Particular solutions in a notched heptagon

The vertices are A(0, 0), B(4, 0), C(7, 1), D(7, 3), E(2, 2), F(4, 1) and G(0, 1), anticlockwise. Enclose the lowest eigenvalues of the continuum −∇² with hard walls.

Bounds are rounded outwards (lower ones down, upper ones up), and the relative error ε is rounded up.

In polar coordinates about a corner, with θ = 0 on the next side and continuous across the polygon, write [ν] = J_ν(1.74r) sin νθ. If ν is a multiple of 180°/angle, this vanishes on both adjacent sides. The sum u of the terms below solves −∇²u = 1.74²u exactly, and is fitted to be small on the walls. Every fit starts from an accurate finite-element estimate of the level.

corner | angle | terms | r, θ at (5.4, 1.6) | value there
A | 90° | −0.1[2] + 1.06[4] | 5.632, 16.5° | −0.251
B | 161.57° | −0.35[1.114] + 0.08[2.228] − 0.48[3.342] | 2.126, 30.4° | −0.155
C | 108.43° | 1.2[1.660] − 0.67[3.320] | 1.709, 69.4° | 0.661
D | 78.69° | 0.35[2.287] | 2.126, 29.9° | 0.148
E | 37.87° | −0.31[4.752] | 3.423, 19.9° | −0.117
F | 333.43° | 0.7[0.540] − 0.51[1.080] − 0.12[1.620] + 0.66[2.159] − 0.06[2.699] − 0.43[3.239] − 0.02[3.779] | 1.523, 203.2° | 0.711
G | 90° | −0.01[2] | 5.433, 96.3° | 0.0005

side | u at its midpoint, corner by corner | proved bound on its size along the side
AB | −0.018 + 0.060 − 0.027 − 0.039 − 0.003 = −0.027 | 0.030
BC | −0.1030 + 0.0466 − 0.0309 + 0.0835 − 0.0004 = −0.0042 | 0.015
CD | 0.2285 − 0.0412 + 0.0135 − 0.1921 − 0.0004 = 0.0083 | 0.015
DE | −0.2612 + 0.1439 − 0.0763 + 0.1914 − 0.0003 = −0.0025 | 0.018
EF | 0.3987 − 0.1171 − 0.2413 − 0.0367 − 0.0002 = 0.0034 | 0.019
FG | 0.238 − 0.217 − 0.050 + 0.020 − 0.002 = −0.011 | 0.023
GA | 0.021 + 0.010 − 0.020 − 0.016 − 0.017 = −0.022 | 0.024

On the disc of radius 1.05 about (5.4, 1.6), the angular mean of u is 0.998 J₀(1.74r), whose square integrates to 0.998²π×1.05²(J₀² + J₁²), with J₀ = 0.324 and J₁ = 0.582 at the rim. So ‖u‖ ≥ 1.23. Then ε = (wall maximum)√area/‖u‖ ≤ 0.030√12/1.23 ≤ 0.085, and Moler–Payne puts a level between 1.74²/(1 ± ε), in [2.79, 3.31]. It is λ₁, since finite elements prove λ₂ ≥ 5.45. Longer sums, with the wavenumber refitted, give:

terms | relative error ε | lower | upper | time
24 | 0.034 | 2.91 | 3.12 | 0.5 s
32 | 0.0059 | 2.992 | 3.029 | 0.4 s
40 | 0.0018 | 3.004 | 3.016 | 0.5 s
48 | 0.00059 | 3.0085 | 3.0122 | 0.6 s

With one corner left out and all 40 terms placed at the others, ε is useless without F (ν = 0.540), 0.015 without B (ν = 1.114), 0.015 without C (ν = 1.660), 0.0037 without D (ν = 2.287), 0.0026 without A (ν = 2), 0.0020 without G (ν = 2) and 0.0016 without E (ν = 4.752).

Higher levels are enclosed in the same way, and numbered by finite-element bounds on their neighbours.

level | the one before ≤ | the next ≥ | ε, 48 terms | enclosure
2 | 3.02 | 8.69 | 0.0013 | 5.554 to 5.570
3 | 5.57 | 9.26 | 0.0023 | 8.827 to 8.869
4 | 8.85 | 10.1 | 0.0042 | 9.511 to 9.592